Three strictly correlated electrons in a dot of 11 squares

In the continuous plane, the density ρ is constant on unit squares, listed with their lowest corners: A (0,0) 0.05, B (1,0) 0.1, C (2,0) 0.2, D (3,0) 0.4, E (1,1) 0.1, F (2,1) 0.2, G (3,1) 0.4, H (4,1) 0.8, J (1,2) 0.1, K (2,2) 0.2, L (3,2) 0.45. Pairs at distance d repel with w = 1/√(d² + 1). V is the least mean repulsion of any plan, a joint distribution of the 3 positions with density ρ.

Bounds on V are rounded outwards (lower ones down, upper ones up), and the constant κ is rounded up. Gaps come from the printed numbers.

With ∫rρ = (9.95, 4.5) and ∫r²ρ = 44.70, the mean d² of a pair is at most (44.70 − 119.25/3) = 4.95, which would need a fixed centre of mass. As w is falling and convex in d², V ≥ 1.229.

A plan on cell centres becomes a continuous one, with the same distances, when all particles slide together across their cells. This one gives V ≤ 1.464:
probability | cells | d² | repulsion, rounded
0.05 | AGH | 10, 17, 1 | 0.302 + 0.236 + 0.707 = 1.245
0.1 | BGH | 5, 10, 1 | 0.408 + 0.302 + 0.707 = 1.417
0.2 | CHL | 5, 5, 2 | 0.408 + 0.408 + 0.577 = 1.393
0.15 | DFL | 2, 4, 2 | 0.577 + 0.447 + 0.577 = 1.601
0.05 | DGL | 1, 4, 1 | 0.707 + 0.447 + 0.707 = 1.861
0.2 | DHK | 2, 5, 5 | 0.577 + 0.408 + 0.408 = 1.393
0.1 | EGH | 4, 9, 1 | 0.447 + 0.316 + 0.707 = 1.470
0.05 | FHL | 4, 2, 2 | 0.447 + 0.577 + 0.577 = 1.601
0.1 | GHJ | 1, 5, 10 | 0.707 + 0.408 + 0.302 = 1.417

For a lower bound, take any plan and round each coordinate up or down at random, independently and without bias, to a mesh of spacing h. That adds a variance of h²/6 on average, so if w″ ≤ κ the repulsion rises by at most κh²/6 for each pair and axis, or κh² in all. Here w″ peaks at d² = 1.5, and κ = 0.203 suffices. Whatever the plan, each cell's weight goes equally to its corners, giving node occupations m. So for any potential u on the nodes, the rounded plan costs at least the mesh bound, Σmu + min(repulsion − Σu), minimized over all their configurations. For h = 1, with an optimal u rounded:
y = 0, x = 0, 1, 2, 3, 4: m = 0.0125, 0.0375, 0.075, 0.15, 0.1; u = 0, 0.132, 0.314, 0.419, 0.451
y = 1, x = 0, 1, 2, 3, 4, 5: m = 0.0125, 0.0625, 0.15, 0.3, 0.4, 0.2; u = 0.041, 0.204, 0.442, 0.753, 0.786, 0.51
y = 2, x = 1, 2, 3, 4, 5: m = 0.05, 0.15, 0.3125, 0.4125, 0.2; u = 0.204, 0.442, 0.75, 0.791, 0.515
y = 3, x = 1, 2, 3, 4: m = 0.025, 0.075, 0.1625, 0.1125; u = 0.124, 0.306, 0.42, 0.456
Rounded down, Σmu is 1.7440 and the minimum is −0.4565, with particles at (2, 1), (4, 1) and (4, 2).

Finer meshes, with upper bounds from sliding plans across cells of side h (the best of which stands for V in gap/V), give
h | nodes | mesh bound | κh², rounded up | V ≥ | V ≤ | gap/V | time
1 | 20 | 1.287 | 0.203 | 1.084 | 1.464 | 28% | 0.03 s
1/2 | 61 | 1.340 | 0.051 | 1.289 | 1.383 | 6.9% | 0.06 s
1/3 | 124 | 1.351 | 0.023 | 1.328 | 1.370 | 3.1% | 0.3 s
1/4 | 209 | 1.3553 | 0.0127 | 1.3426 | 1.3656 | 1.7% | 0.8 s
1/6 | 445 | 1.3578 | 0.0057 | 1.3521 | 1.3625 | 0.76% | 9 s

Averages over the finest plan (uncertified):
one electron in | the others' centre | nearest neighbour
A, around (0.5, 0.5) | (3.8, 1.6) | 2.9
B, around (1.5, 0.5) | (3.9, 1.7) | 2.4
C, around (2.5, 0.5) | (3.8, 1.9) | 1.9
D, around (3.5, 0.5) | (3.3, 2.0) | 1.6
E, around (1.5, 1.5) | (4.1, 1.5) | 2.2
F, around (2.5, 1.5) | (4.0, 1.5) | 1.7
G, around (3.5, 1.5) | (3.0, 1.5) | 1.4
H, around (4.5, 1.5) | (2.8, 1.5) | 1.6
J, around (1.5, 2.5) | (3.9, 1.4) | 2.3
K, around (2.5, 2.5) | (3.8, 1.1) | 1.9
L, around (3.5, 2.5) | (3.3, 1.0) | 1.6